Two-sided bounds for a Dirac particle in a charge screened by an exponential cloud

In the continuum in three dimensions (ħ = c = 1, unit mass), the radial Dirac equations are G′ + κG/r = (1 + E − V)F and F′ − κF/r = (1 − E + V)G, with V = −0.6(1/r + 0.01)e^(−0.02r). The less singular solution is taken at r = 0. Bound the lowest level above −1 for κ = −1 (1s1/2), κ = −2 (2p3/2) and κ = 1 (2p1/2). Errors are relative to the binding energy 1 − E.

Bounds are rounded outwards (lower ones down, upper ones up). Errors come from the printed numbers.

Eliminating F shows that Q = ∫[(G′ + κG/r)²/(1 + E − V) + (1 − E + V)G²] dr vanishes on an eigenfunction. Its denominator is positive for E > −1, as V ≤ 0. Completing the square with any guess y(r) for −F/G gives Q ≥ ∫(1 + y²)(L − E)G² dr, where L = V + (1 − y² + y′ − 2κy/r)/(1 + y²). So E ≥ inf L. Since Q falls as E rises, any G with Q < 0 at a trial energy under 1 puts a level below it (Talman's minimax). Averages are taken in G². From a simple start, and with coefficients from convex optimization, each step adds the term that does best and can be rounded and proved in interval arithmetic, with near ties going to the shorter formula. A few of the others, picked by rank, are compared with it, using unrounded and uncertified optima. The tables give L at a few radii, the lower bound's error, and the time to round and prove it. Errors are measured from the middle of a validated node count's interval.

Take κ = −1 (1s1/2). As V ≥ −0.6/r, E ≥ √(1 − 0.6²) ≥ 0.8000 (3.1%).
1. With y = 1/3, L = V + (8/9 + 2/(3r))/(10/9) ≥ 0.8, tightest at r = ∞.
2. Adding r/(10 + r) removes 93% of the error. That gain would be 99% as large with e^(−0.1r) and 19% with r/√(0.04 + r²). With y = 0.334 − 0.006r/(10 + r), y′ + 2y/r = 0.668/r − 0.012(15 + r)/(10 + r)² and L ≥ 0.80557, tightest at r ≈ 1.2.
3. Adding r e^(−0.1r) removes 97% of the error. That gain would be 99% as large with e^(−0.2r) and 27% with r/(0.5 + r). With y = 1/3 − 0.0056r/(10 + r) + 0.00056r e^(−0.1r), y′ + 2y/r = 2/(3r) − 0.0112(15 + r)/(10 + r)² + 0.000056(30 − r)e^(−0.1r) and L ≥ 0.805983, tightest at r ≈ 2.3.
A node count gives 0.80599749 < E < 0.80599750.
step | L(0.3) | L(0.88) | L(1.9) | L(3.5) | L(6) | error | time
1 | 0.8060 | 0.8060 | 0.8060 | 0.8060 | 0.8060 | 3.1% | 10 ms
2 | 0.80732 | 0.80564 | 0.80571 | 0.80629 | 0.80710 | 0.22% | 90 ms
3 | 0.805999 | 0.805994 | 0.805985 | 0.805997 | 0.806115 | 0.0075% | 0.2 s
G = r e^(−0.72r) has ⟨V⟩ ≈ −0.426002 and ⟨0.72²/(1.8106 − V)⟩ ≈ 0.236503, whose sum is below −0.1894, so E ≤ 0.8106 (2.4%). G = r^0.8 e^(−0.6r) has ⟨V⟩ ≈ −0.4440025031 and ⟨(0.2/r + 0.6)²/(1.805998 − V)⟩ ≈ 0.2499999441, whose sum is below −0.194002, so E ≤ 0.805998 (0.00026%). The Schrödinger equation gives about 0.8260, rest mass included, which these bounds exclude even without the node count.

Take κ = −2 (2p3/2). As V ≥ −0.6/r, E ≥ √(1 − (0.6/2)²) ≥ 0.9539 (15%).
1. With y = 0.154, L = V + (0.976284 + 0.616/r)/1.023716 ≥ 0.9536, tightest at r = ∞.
2. Adding 1/(20 + r) removes 94% of the error. That gain would be 98% as large with e^(−0.05r). With y = 0.1436 + 0.26/(20 + r), y′ + 4y/r = 0.5744/r + 0.26(80 + 3r)/(r(20 + r)²) and L ≥ 0.95955, tightest at r ≈ 5.9.
3. Adding r/(400 + r²) removes 95% of the error. That gain would be 96% as large with r e^(−0.05r). With y = 0.143 + 0.216/(20 + r) + 0.157r/(400 + r²), y′ + 4y/r = 0.572/r + 0.216(80 + 3r)/(r(20 + r)²) + 0.157(2000 + 3r²)/(400 + r²)² and L ≥ 0.959894, tightest at r ≈ 10.
A node count gives 0.959911335 < E < 0.959911336.
step | L(2) | L(4.4) | L(7.5) | L(12) | L(20) | error | time
1 | 0.9605 | 0.9601 | 0.9599 | 0.9598 | 0.9596 | 16% | 20 ms
2 | 0.96181 | 0.95969 | 0.95962 | 0.96013 | 0.96100 | 0.90% | 90 ms
3 | 0.959950 | 0.959900 | 0.959902 | 0.959903 | 0.960157 | 0.043% | 0.2 s
G = r² e^(−0.31r) has ⟨V⟩ ≈ −0.08702795 and ⟨0.31²/(1.95995 − V)⟩ ≈ 0.04697721, whose sum is below −0.04005, so E ≤ 0.95995 (0.096%). G = r^1.9 e^(−0.299r) has ⟨V⟩ ≈ −0.0884489122 and ⟨(0.1/r + 0.299)²/(1.9599117 − V)⟩ ≈ 0.0483605178, whose sum is below −0.0400883, so E ≤ 0.9599117 (0.00091%).

Take κ = 1 (2p1/2).
1. With y = 0.167 − 1.5/(1 + r), y′ − 2y/r = −0.334/r + 1.5(2 + 3r)/(r(1 + r)²) and L ≥ 0.9452, tightest at r ≈ 3.5 and ∞.
2. Adding r/(2 + r) removes 88% of the error. That gain would be 91% as large with 1/(5 + r). With y = 1 − 3/(1 + r) − 0.847r/(2 + r), y′ − 2y/r = −2/r + 3(2 + 3r)/(r(1 + r)²) + 1.694(1 + r)/(2 + r)² and L ≥ 0.9535, tightest at r ≈ 1.8 and 7.4.
3. Adding r/(1 + r²) removes 72% of the error. That gain would be 84% as large with r/√(4 + r²). With y = 1.13 − 3.55/(1 + r) − 0.9772r/(2 + r) + 0.2625r/(1 + r²), y′ − 2y/r = −2.26/r + 3.55(2 + 3r)/(r(1 + r)²) + 1.9544(1 + r)/(2 + r)² − 0.2625(1 + 3r²)/(1 + r²)² and L ≥ 0.95434, tightest at r ≈ 2.4, 6.4 and ∞.
A node count gives 0.954661 < E < 0.954662.
step | L(1) | L(3.5) | L(6.4) | L(10) | L(20) | error | time
1 | 1.0488 | 0.9453 | 0.9482 | 0.9504 | 0.9517 | 21% | 0.1 s
2 | 0.9658 | 0.9546 | 0.9536 | 0.9538 | 0.9554 | 2.6% | 0.1 s
3 | 0.95732 | 0.95450 | 0.95435 | 0.95468 | 0.95612 | 0.71% | 0.5 s
G = r² e^(−0.36r) has ⟨V⟩ ≈ −0.1020210 and ⟨(3/r − 0.36)²/(1.95563 − V)⟩ ≈ 0.0576419, whose sum is below −0.04437, so E ≤ 0.95563 (2.1%). G = r^1.55 e^(−0.288r) has ⟨V⟩ ≈ −0.1055066 and ⟨(2.55/r − 0.288)²/(1.95477 − V)⟩ ≈ 0.0602733, whose sum is below −0.04523, so E ≤ 0.95477 (0.24%).

Without the node counts, the best bounds above put E(−2) − E(−1) between 0.153896 and 0.153929, and E(1) − E(−2) between −0.00558 and −0.00512, which fixes the sign of this spin–orbit splitting.